Lattice gas on the stacked honeycomb lattice, with a hard core, V₃ and V₃′

The infinite stacked honeycomb lattice consists of the integer points (x, y, z) with x − y not divisible by 3, with metric R² = x² + xy + y² + 2z². Each site has an occupation n = 0 or 1, and H = Σ V nᵢnⱼ, counting each pair once, with couplings labelled by symmetry class. No two particles may form a pair of class 1 or 2.

class | R² | example | pairs per site
1 | 1 | (1,0,0) to (0,1,0) | 3/2
2 | 2 | (1,0,0) to (1,0,1) | 1
3 | 3 | (0,1,0) to (1,0,1), Δz = ±1 | 3
3′ | 3 | (2,0,0) to (0,1,0), Δz = 0 | 3

Bound the least energy per site E₀ at each density θ from 0 to close packing, for (V₃, V₃′) = (1, −1) and (1, 1).

With spatial averages θ = ⟨n⟩ and P = ⟨nᵢnⱼ⟩, the energy per site is E = 3V₃P₃ + 3V₃′P₃′. An inequality that holds in every state of a small cluster can be averaged over all the cluster's symmetry images. That makes it a linear constraint on these moments in any configuration, periodic or not. Below, a, b, c, … are the values on a cluster's sites, in order, and brackets give the classes of their pairs. Coexisting domains of two structures attain the chord between their points (θ, E). Kanamori's method proves a chord to be E₀ by writing E minus the chord as a sum of nonnegative terms.

For (1, −1), E = 3P₃ − 3P₃′. A search of periodic cells suggests these structures, with moments (θ, P₃, P₃′):
I: the empty lattice; (0, 0, 0); E = 0
II: particles only where 2x − 2y + 3z ≡ 2 mod 6 (4-site cell, space group P-6m2); (1/4, 0, 1/4); E = −3/4
III: particles only where 2x − 2y + 3z ≡ 1, 2 mod 6 (4-site cell, space group P6₃/mmc); (1/2, 1/2, 1/2); E = 0

On the pair a (2,0,0), b (0,1,0) [in class 3′], L₁ = ⟨b(1−a)⟩ = θ − P₃′ ≥ 0.
Chord I–II is exact, as E + 3θ = 3L₁ + 3P₃ ≥ 0.
On the rectangle a (1,0,0), b (0,1,0), c (1,0,1), d (0,1,1) [ab, ac, bd, cd excluded; ad, bc in class 3], the integer N = a+b+c+d has ⟨N⟩ = 4θ and ⟨N²⟩ = 4θ + 4P₃, so (N−1)(N−2) ≥ 0 gives L₂ = 1 − 4θ + 2P₃ ≥ 0.
Chord II–III is exact, as E − (3θ − 3/2) = 3L₁ + (3/2)L₂ ≥ 0.
On (1,0,0), (0,1,0) [excluded], L₃ = ⟨(1−a)(1−b)⟩ = 1 − 2θ ≥ 0.
Also 1/2 − θ = (1/2)L₃, so III is close-packed.

So at chemical potential μ the ground state has θ = 1/4 for −3 < μ < 3. A linear program at fixed θ also bounds E₀, starting from the range that the one-site moment leaves each term alone (Fréchet's inequalities). The table gives its bound at the θ of II and III as larger clusters are admitted, and the worst gap there, relative to |E| = 3/4 of II.

θ | 1/4 | 1/2 | gap
each term alone (Fréchet) | −3/4 | −3/2 | 200%
plus L on ≤ 2 sites | −3/4 | −3/2 | 200%
plus L on ≤ 4 sites | −3/4 | 0 | 0

For (1, 1), E = 3P₃ + 3P₃′. The candidates are:
I: θ = 0, E = 0
IV: particles only at (0,1,0), with periods (2,−1,−1), (1,1,1), (1,−2,1) (6-site cell, space group R32); (1/6, 0, 0); E = 0
V: particles only where x − y + 3z ≡ 2 mod 6 (4-site cell, space group Imm2); (1/4, 0, 1/12); E = 1/4
VI: particles only at (2,−2,0), (0,−1,0), (0,1,0), (2,1,0), (2,3,0), (−1,4,0), (3,4,0), (0,5,0), (0,7,0), (1,−3,1), (3,−1,1), (−1,0,1), (1,0,1), (3,1,1), (4,2,1), (−1,3,1), (1,3,1), (1,5,1), with periods (0,0,2), (6,0,0), (−4,8,0) (64-site cell, space group Pmn2₁); (9/32, 1/12, 5/96); E = 13/32
VII: particles only at (1,−4,0), (0,−1,0), (5,0,0), (−4,1,0), (0,1,0), (2,1,0), (6,1,0), (0,5,0), (1,6,0), (1,−1,1), (2,0,1), (4,0,1), (8,0,1), (−1,1,1), (0,2,1), (1,3,1), (0,7,1), (1,8,1), with periods (0,0,2), (3,3,0), (−6,9,0) (60-site cell, space group Cmcm); (3/10, 1/10, 7/90); E = 8/15
VIII: particles only at (1,0,−1), (0,−1,0), (0,1,0), (2,1,0), (−1,3,0), (1,3,0), (−1,0,1), (1,0,1), (1,2,1), (−1,1,2), (0,2,2), (0,4,2), (−1,0,3), (1,0,3), (0,2,4), with periods (4,−2,−2), (2,2,2), (2,−4,2) (48-site cell, space group R32); (5/16, 1/8, 1/12); E = 5/8
IX: particles only at (0,−1,0), (2,0,0), (0,1,0), (1,2,0), (1,0,1), (0,2,1), with periods (0,0,2), (3,0,1), (−2,4,0) (16-site cell, space group Cmcm); (3/8, 1/4, 1/6); E = 5/4
III: θ = 1/2, E = 3

Chord I–IV is exact, as E = 3P₃ + 3P₃′ ≥ 0.
On a (1,0,0), b (2,0,0), c (0,1,0), d (2,1,0), e (0,2,0), f (1,2,0), g (1,0,1), k (2,0,1), l (0,1,1), m (2,1,1), o (0,2,1), p (1,2,1), add these lines, whose means follow the arrows:
  −(a + b + c + d + e + f + g + k + l + m + o + p) → −12θ
  ak + al + bg + bm + cg + co + dk + dp + el + ep + fm + fo → 12P₃
  ad + ae + bc + bf + cf + de + gm + go + kl + kp + lp + mo → 12P₃′
Over 199 allowed states the least sum is −2, so L₄ = 1 − 6θ + 6P₃ + 6P₃′ ≥ 0.
Chord IV–V is exact, as E − (3θ − 1/2) = (1/2)L₄ ≥ 0.
On a (1,−1,0), b (1,0,0), c (2,0,0), d (0,1,0), e (1,0,1) [ab, bc, bd, be excluded; ae, ce, de in 3; ac, ad, cd in 3′], N = a+b+c+d+e has ⟨N⟩ = 5θ and ⟨N²⟩ = 5θ + 6P₃ + 6P₃′, so (N−1)(N−2) ≥ 0 gives L₅ = 1 − 5θ + 3P₃ + 3P₃′ ≥ 0.
Chord V–VI is exact, as E − (5θ − 1) = L₅ ≥ 0.
On a cluster of 22 sites, optimized weights (not listed), checked on all 18,467 allowed states, give L₆ = 5 − 22θ + 9P₃ + 9P₃′ ≥ 0.
Chord VI–VII is not proved: E − ((61/9)θ − 95/63) = (5/21)L₅ + (16/63)L₆ ≥ 0 falls 1/126 short, at moments (2/7, 1/14, 1/14) for which no structure was found.
Chord VII–VIII is exact, as E − ((22/3)θ − 5/3) = (1/3)L₆ ≥ 0.
On the centred triangle a (1,−1,0), b (1,0,0), c (2,0,0), d (0,1,0) [ab, bc, bd excluded; ac, ad, cd in 3′], N = a+b+c+d has ⟨N⟩ = 4θ and ⟨N²⟩ = 4θ + 6P₃′, so (N−1)(N−2) ≥ 0 gives L₇ = 1 − 4θ + 3P₃′ ≥ 0.
Chord VIII–IX is exact, as E − (10θ − 5/2) = (3/2)L₂ + L₇ ≥ 0.
On the sites of L₅, N = a+b+c+d−e has ⟨N⟩ = 3θ and ⟨N²⟩ = 5θ − 6P₃ + 6P₃′, so (N−1)(N−2) ≥ 0 gives L₈ = 1 − 2θ − 3P₃ + 3P₃′ ≥ 0.
Chord IX–III is exact, as E − (14θ − 4) = 3L₂ + L₈ ≥ 0.
So θ = 1/6 for 0 < μ < 3, θ = 1/4 for 3 < μ < 5, θ = 5/16 for 22/3 < μ < 10 and θ = 3/8 for 10 < μ < 14. This leaves out the structures next to an unproved chord. At θ = 1/2 the linear program's bound, with Fréchet's inequalities always kept, drops from 3 to 2 without L₂ and 5/2 without L₈. No other single L matters there.

The searches whose results were kept took 6 s.